Blume–Emery–Griffiths model on the stretched triangular lattice, with J₁, J₂, K₁, h and D

The infinite stretched triangular lattice consists of the integer points (x, y) with x + y even, with metric R² = x² + 5y². Each site has a spin S = 0 or ±1, and H = Σ J SᵢSⱼ + Σ K Sᵢ²Sⱼ² + Σ D Sᵢ² − Σ h Sᵢ, counting each pair once, with couplings labelled by symmetry class.

class | R² | example | pairs per site
1 | 4 | (0,0) to (2,0) | 1
2 | 6 | (0,0) to (1,1) | 2

Bound the ground-state energy per site, E₀, for (J₁, J₂, K₁, h, D) = (5, 4, 1, 16, 6), (12, −7, 1, 3, 11), (6, 3, 1, 4, 5) and (2, 2, 2, 3, 1).

With spatial averages M = ⟨S⟩, Q = ⟨S²⟩, C = ⟨SᵢSⱼ⟩ and X = ⟨Sᵢ²Sⱼ²⟩, the energy per site is E = J₁C₁ + 2J₂C₂ + K₁X₁ − hM + DQ. An inequality that holds in every state of a small cluster can be averaged over all the cluster's symmetry images. That makes it a linear constraint on these moments in any configuration, periodic or not. Below, a, b, c, … are the values on a cluster's sites, in order, and brackets give the classes of their pairs. Each step adds a constraint that the last optimum violates, and minimizes E again. The steps were picked from a wider search, with the final certificate known.

For (5, 4, 1, 16, 6), E = −16M + 6Q + 5C₁ + 8C₂ + X₁. Term by term, E ≥ −29 at the moments (M, Q, C₁, C₂, X₁) = (1, 0, −1, −1, 0).
On the site a (0,0), the integer N = a has ⟨N⟩ = M and ⟨N²⟩ = Q, so N(N−1) ≥ 0 gives L₁ = −M + Q ≥ 0. It was −1 at the last optimum; now linear programming gives E ≥ −23 at (1, 1, −1, −1, 0).
On (0,0), (2,0) [in class 1], (a+b−1)(a+b−2) ≥ 0 gives L₂ = 1 − 3M + Q + C₁ ≥ 0. It was −2; now E ≥ −13 at (1, 1, 1, −1, 0).
On (0,0), (1,1) [in class 2], (a+b)(a+b−1) ≥ 0 gives L₃ = −M + Q + C₂ ≥ 0. It was −1; now E ≥ −29/3 at (1/3, 1, −1, −2/3, 0).
On the sites of L₂, (a+b)(a+b−1) ≥ 0 gives L₄ = −M + Q + C₁ ≥ 0. It was −1/3; now E ≥ −17/2 at (1/2, 1, −1/2, −1/2, 0).
On the sites of L₃, −a − b + ab ≥ −1 in all 3² states, so L₅ = 1 − 2M + C₂ ≥ 0. It was −1/2; now E ≥ −7 at (0, 1, −1, −1, 0).
On the sites of L₂, ab + a²b² ≥ 0 in all 3² states, so L₆ = C₁ + X₁ ≥ 0. It was −1; now E ≥ −6 at (0, 1, −1, −1, 1).
On the triangle a (0,0), b (2,0), c (1,1) [ab in class 1; ac, bc in 2], (a+b+c−1)(a+b+c−2) ≥ 0 gives L₇ = 2 − 9M + 3Q + 2C₁ + 4C₂ ≥ 0. It was −1; now E ≥ −13/3 at (−1/6, 5/6, −1, −1, 1).
On the sites of L₇, (a+b+c)(a+b+c−1) ≥ 0 gives L₈ = −3M + 3Q + 2C₁ + 4C₂ ≥ 0. It was −3; now E ≥ −10/3 at (1/3, 1/3, 0, 0, 0).
The certificate is E + 10/3 = L₆ + (5/3)L₇ + (1/3)L₈, in which no term is negative. From above, a search of periodic cells suggests S = +1 where x ≡ 0 mod 3; otherwise S = 0 (3-site cell). Per cell SᵢSⱼ sums to 0 over 3 and 0 over 6 pairs, which matches the optimum, so E₀ = −10/3.
Relative to the ordering energy (a uniformly random configuration’s energy minus this one’s), 40/9 + 10/3 = 70/9, the gap went 330%, 253%, 124%, 81%, 66%, 47%, 34%, 13%, 0, and dropping one constraint reopens it to 8.6% (L₆), 21% (L₇) or 13% (L₈). For general couplings the multipliers are (2D − 3J₂)/2 on L₄, (2J₁ + J₂ − 2D)/2 on L₆, (h − D)/6 on L₇, (3J₂ − h + D)/6 on L₈ and (2K₁ + 2D − 2J₁ − J₂)/2 on X₁. Varying D alone, the proof holds for 6 ≤ D ≤ 7.

For (12, −7, 1, 3, 11), E = −3M + 11Q + 12C₁ − 14C₂ + X₁. With L₁ to L₈, E ≥ −22 at (−1, 0, −1, 1, 1).
On the sites of L₂, (a+b)(a+b+1) ≥ 0 gives L₉ = M + Q + C₁ ≥ 0. It was −2; now E ≥ −14 at (0, 0, 0, 1, 0).
On the sites of L₇, a² + b² + ab − ac − bc − a²b² ≥ 0 in all 3³ states, so L₁₀ = 2Q + C₁ − 2C₂ − X₁ ≥ 0. It was −2; now E ≥ −5 at (2/3, 1, 0, 1, 0).
On the parallelogram a (0,0), b (2,0), c (−1,1), d (1,1), add these lines, whose means follow the arrows:
  −(b + c) → −2M
  a² + b² + c² + d² → 4Q
  2(ab + cd) → 4C₁
  −2(ac + bd) − 3ad → −7C₂
Over 3⁴ states the least sum is −1, so L₁₁ = 1 − 2M + 4Q + 4C₁ − 7C₂ ≥ 0. It was −10/3; now E ≥ −6/5 at (1/5, 1/5, 0, 1/5, 0).
The certificate is E + 6/5 = (3/5)L₄ + (19/5)L₆ + (14/5)L₁₀ + (6/5)L₁₁. Take S = −1 where x ≡ 0 mod 5; S = +1 for 2, 3; otherwise S = 0 (5-site cell). Per cell SᵢSⱼ sums to −2 over 5 and 2 over 10 pairs, and the moments are (1/5, 3/5, −2/5, 1/5, 2/5), so E₀ = −6/5.
Relative to the ordering energy, 70/9 + 6/5 = 404/45, the gap went 232%, 143%, 42%, 0, and dropping one constraint reopens it to 1.8% (L₄), 20% (L₆), 8.9% (L₁₀) or 42% (L₁₁). The simpler choice of S = −1 where x − y ≡ 0 mod 4; otherwise S = +1 (2-site cell) has moments (0, 1, −1, 0, 1), so the certificate's nonzero term is L₁₁ = 1, and it lies (6/5)·1 = 6/5 above the lower bound.

For (6, 3, 1, 4, 5), E = −4M + 5Q + 6C₁ + 6C₂ + X₁. With L₁ to L₁₁, E ≥ −3/2 at (0, 1, −1, −1/4, 1).
On the sites of L₇, a² + b² + ab + ac + bc − a²b² ≥ 0 in all 3³ states, so L₁₂ = 2Q + C₁ + 2C₂ − X₁ ≥ 0. It was −1/2; now E ≥ −1 at (1/5, 1, −4/5, −1/5, 4/5).
On a (−2,0), b (0,0), c (2,0), d (−1,1), e (1,1), add:
  −(a + c) − 2b → −4M
  2b² + d² + e² → 4Q
  2(ab + bc) + de → 5C₁
  2(bd + be) + ad + ce → 6C₂
  −d²e² → −X₁
Over 3⁵ states the least sum is −2, so L₁₃ = 2 − 4M + 4Q + 5C₁ + 6C₂ − X₁ ≥ 0. It was −4/5; now E ≥ −5/7 at (1/7, 5/7, −4/7, −1/7, 4/7).
The certificate is E + 5/7 = (3/7)L₄ + (13/7)L₆ + (5/7)L₈ + (1/2)L₁₂ + (5/14)L₁₃. Take S = −1 where x ≡ 0, 3 mod 7; S = 0 for 4, 6; otherwise S = +1 (7-site cell). Per cell SᵢSⱼ sums to −4 over 7 and −2 over 14 pairs, which matches the optimum, so E₀ = −5/7.
Relative to the ordering energy, 34/9 + 5/7 = 283/63, the gap went 17%, 6.4%, 0, and dropping one constraint reopens it to 1.9% (L₄), 29% (L₆), 11% (L₈), 3.2% (L₁₂) or 6.4% (L₁₃). As Q = 5/7 + (4/7)L₄ + (1/7)L₆ + (2/7)L₈ + (1/2)L₁₂ − (5/14)L₁₃, any configuration within ε of E₀ has 5/7 − ε ≤ Q ≤ 5/7 + (4/3)ε.

For (2, 2, 2, 3, 1), E = −3M + Q + 2C₁ + 4C₂ + 2X₁. With L₁ to L₁₃, E ≥ −2 at (1/5, 1, 0, −3/5, 0).
On the sites of L₂, −a² − b² + a²b² ≥ −1 in all 3² states, so L₁₄ = 1 − 2Q + X₁ ≥ 0. It was −1; now E ≥ −1 at (1/3, 1/2, 0, −1/8, 0).
On a (−4,0), b (−2,0), c (0,0), d (2,0), e (4,0), f (−3,1), g (−1,1), k (1,1), l (3,1), add:
  −2(a + b + c + d + e + f + g + k + l) → −18M
  −2(b² + c² + d²) → −6Q
  2(fg + gk + kl) + ab + bc + cd + de → 10C₁
  2(af + bf + bg + cg + ck + dk + dl + el) → 16C₂
  3(a²b² + b²c² + c²d² + d²e²) + 2(f²g² + g²k² + k²l²) → 18X₁
Over 3⁹ states the least sum is −8, so L₁₅ = 4 − 9M − 3Q + 5C₁ + 8C₂ + 9X₁ ≥ 0. It was −3/2, but (−1/14, 1/2, 2/7, −4/7, 0) still reaches −1.
On the sites of L₇, 2c² + ab + 2ac + 2bc + a²b² ≥ 0 in all 3³ states, so L₁₆ = 2Q + C₁ + 4C₂ + X₁ ≥ 0. It was −1; now E ≥ −4/5 at (1/5, 3/5, 1/5, −2/5, 1/5).
The certificate is E + 4/5 = (2/5)L₈ + (1/5)L₁₅ + (1/5)L₁₆. Take S = −1 where x ≡ 0 mod 5; S = +1 for 1, 4; otherwise S = 0 (5-site cell). Per cell SᵢSⱼ sums to 1 over 5 and −4 over 10 pairs, which matches the optimum, so E₀ = −4/5.
Relative to the ordering energy, 14/9 + 4/5 = 106/45, the gap went 51%, 8.5%, 8.5%, 0, and dropping one constraint reopens it to 11% (L₈), 8.5% (L₁₅) or 8.5% (L₁₆). The simpler choice of S = −1 where x ≡ 0 mod 3; S = +1 for 1; otherwise S = 0 (3-site cell) has moments (0, 2/3, −1/3, −1/3, 1/3), so the certificate's nonzero term is L₁₅ = 2/3, and it lies (1/5)·(2/3) = 2/15 above the lower bound.

The searches whose results were kept took 0.7 s.